Anticommuting sets for five Pauli strings on two qubits

Each site has a spin ½ with Pauli matrices X, Y, Z, and a string is a product of these. Enclose the lowest eigenvalue E₀ of
  (a) H = −X₁X₂ + Z₁X₂ − 3X₁Z₂ + Z₁Z₂ + Y₁Z₂
  (b) H = −2X₁X₂ + 3Z₁X₂ + 2X₁Z₂ + Z₁Z₂ − Y₁Z₂
  (c) H = X₁X₂ − Z₁X₂ + X₁Z₂ − Z₁Z₂ + Y₁Z₂
  (d) H = −X₁X₂ + 2Z₁X₂ + X₁Z₂ − Z₁Z₂ + Y₁Z₂

Bounds are rounded outwards (lower ones down, upper ones up). Percentages come from the rounded numbers as printed.

(a) Giving each term its own lowest eigenvalue, E₀ ≥ −7. These terms anticommute:
  X₁X₂ with Z₁X₂, X₁Z₂
  Z₁X₂ with Z₁Z₂
  X₁Z₂ with Z₁Z₂, Y₁Z₂
  Z₁Z₂ with Y₁Z₂
A sum Σ aP of mutually anticommuting strings squares to Σ a², so it is at least −√(Σ a²). Splitting the terms into such groups,
  −X₁X₂ + Z₁X₂ ≥ −√(1 + 1) = −√2
  −3X₁Z₂ + Z₁Z₂ + Y₁Z₂ ≥ −√(9 + 1 + 1) = −√11
and E₀ ≥ −√2 − √11 ≥ −4.7309.

Putting a = ⟨P⟩ gives Σ⟨P⟩² ≤ 1 on any such set. These inequalities can be added with weights, even where the sets overlap. The weighted sets
  3 × {X₁X₂, Z₁X₂}
  2 × {X₁X₂, X₁Z₂}
  7 × {X₁Z₂, Z₁Z₂, Y₁Z₂}
add up to 5⟨X₁X₂⟩² + 3⟨Z₁X₂⟩² + 9⟨X₁Z₂⟩² + 7⟨Z₁Z₂⟩² + 7⟨Y₁Z₂⟩² ≤ 12. By Cauchy–Schwarz, with each squared coupling divided by its coefficient in that sum,
  ⟨H⟩² ≤ 12·(1/5 + 1/3 + 9/9 + 1/7 + 1/7) = 764/35,
so E₀ ≥ −4.6722.

For an upper bound, take the state (unnormalized, with Z = 1 on ↑):
  (4 + 2i)|↑↑⟩ + (−3 − 4i)|↑↓⟩ + 5|↓↑⟩ + (4 + 2i)|↓↓⟩ on sites 1 and 2, with ⟨X₁X₂⟩ = 1/9, ⟨X₁Z₂⟩ = 8/9, ⟨Y₁Z₂⟩ = −4/9, ⟨Z₁X₂⟩ = −8/9, ⟨Z₁Z₂⟩ = −1/9
This gives ⟨H⟩ = −1/9 − 8/9 − 3·(8/9) − 1/9 − 4/9 = −38/9 ≤ −4.2222.

Hence −4.6722 ≤ E₀ ≤ −4.2222, a gap of 11% of the trial energy's depth below the spectrum's mean (at 0). Numerically (uncertified) E₀ ≈ −4.2307, so the lower bound has 98% of the slack. In the numerical ground state the sets have Σ⟨P⟩² ≈ 0.85, 0.83, 1.00. Equality in the bound would need, among other things, ⟨X₁X₂⟩ ≈ 0.51, ⟨Z₁Z₂⟩ ≈ −0.37 and ⟨Z₁X₂⟩ ≈ −0.86, where that state has 0.14, −0.04 and −0.91.

(b) Term by term, E₀ ≥ −9. Grouping the terms,
  −2X₁X₂ + 3Z₁X₂ ≥ −√(4 + 9) = −√13
  2X₁Z₂ + Z₁Z₂ − Y₁Z₂ ≥ −√(4 + 1 + 1) = −√6
and E₀ ≥ −√6 − √13 ≥ −6.0551.

For an upper bound, take the state:
  (4 + i)|↑↑⟩ − 7|↑↓⟩ + (−7 + 2i)|↓↑⟩ + (−4 + 2i)|↓↓⟩ on sites 1 and 2, with ⟨X₁X₂⟩ = 70/139, ⟨X₁Z₂⟩ = −108/139, ⟨Y₁Z₂⟩ = 58/139, ⟨Z₁X₂⟩ = −120/139, ⟨Z₁Z₂⟩ = −65/139
This gives ⟨H⟩ = −2·(70/139) + 3·(−120/139) + 2·(−108/139) − 65/139 − 58/139 = −839/139 ≤ −6.0359.

Hence −6.0551 ≤ E₀ ≤ −6.0359, a gap of 0.32% of the trial energy's depth below the spectrum's mean (at 0). Numerically E₀ ≈ −6.0457, so the upper bound has 51% of the slack.

(c) Term by term, E₀ ≥ −5. Grouping the terms,
  X₁X₂ − Z₁X₂ ≥ −√(1 + 1) = −√2
  X₁Z₂ − Z₁Z₂ + Y₁Z₂ ≥ −√(1 + 1 + 1) = −√3
and E₀ ≥ −√2 − √3 ≥ −3.1463.

For an upper bound, take the state:
  7|↑↑⟩ + (3 + 4i)|↑↓⟩ + (−2 − 4i)|↓↑⟩ + (−3 + 6i)|↓↓⟩ on sites 1 and 2, with ⟨X₁X₂⟩ = −86/139, ⟨X₁Z₂⟩ = −58/139, ⟨Y₁Z₂⟩ = −116/139, ⟨Z₁X₂⟩ = 78/139, ⟨Z₁Z₂⟩ = 49/139
This gives ⟨H⟩ = −86/139 − 78/139 − 58/139 − 49/139 − 116/139 = −387/139 ≤ −2.7841.

Hence −3.1463 ≤ E₀ ≤ −2.7841, a gap of 13% of the trial energy's depth below the spectrum's mean (at 0). Numerically E₀ ≈ −2.7979, so the lower bound has 96% of the slack.

(d) Term by term, E₀ ≥ −6. Grouping the terms,
  −X₁X₂ + 2Z₁X₂ ≥ −√(1 + 4) = −√5
  X₁Z₂ − Z₁Z₂ + Y₁Z₂ ≥ −√(1 + 1 + 1) = −√3
and E₀ ≥ −√3 − √5 ≥ −3.9682.

The weighted sets
  6 × {X₁X₂, Z₁X₂}
  1 × {Z₁X₂, Z₁Z₂}
  5 × {X₁Z₂, Z₁Z₂, Y₁Z₂}
add up to 6⟨X₁X₂⟩² + 7⟨Z₁X₂⟩² + 5⟨X₁Z₂⟩² + 6⟨Z₁Z₂⟩² + 5⟨Y₁Z₂⟩² ≤ 12. By Cauchy–Schwarz,
  ⟨H⟩² ≤ 12·(1/6 + 4/7 + 1/5 + 1/6 + 1/5) = 548/35,
so E₀ ≥ −3.9570.

For an upper bound, take the state:
  6|↑↑⟩ + (−5 − 2i)|↑↓⟩ + (−3 − 4i)|↓↑⟩ + (−1 − 6i)|↓↓⟩ on sites 1 and 2, with ⟨X₁X₂⟩ = 34/127, ⟨X₁Z₂⟩ = −70/127, ⟨Y₁Z₂⟩ = −104/127, ⟨Z₁X₂⟩ = −114/127, ⟨Z₁Z₂⟩ = 19/127
This gives ⟨H⟩ = −34/127 + 2·(−114/127) − 70/127 − 19/127 − 104/127 = −455/127 ≤ −3.5826.

Hence −3.9570 ≤ E₀ ≤ −3.5826, a gap of 10% of the trial energy's depth below the spectrum's mean (at 0). Numerically E₀ ≈ −3.5915, so the lower bound has 98% of the slack. In the ground state the sets have Σ⟨P⟩² ≈ 0.88, 0.83, 1.00. Equality in the bound would need, among other things, ⟨Z₁Z₂⟩ ≈ 0.51, ⟨X₁X₂⟩ ≈ 0.51 and ⟨X₁Z₂⟩ ≈ −0.61, where that state has 0.16, 0.28 and −0.51.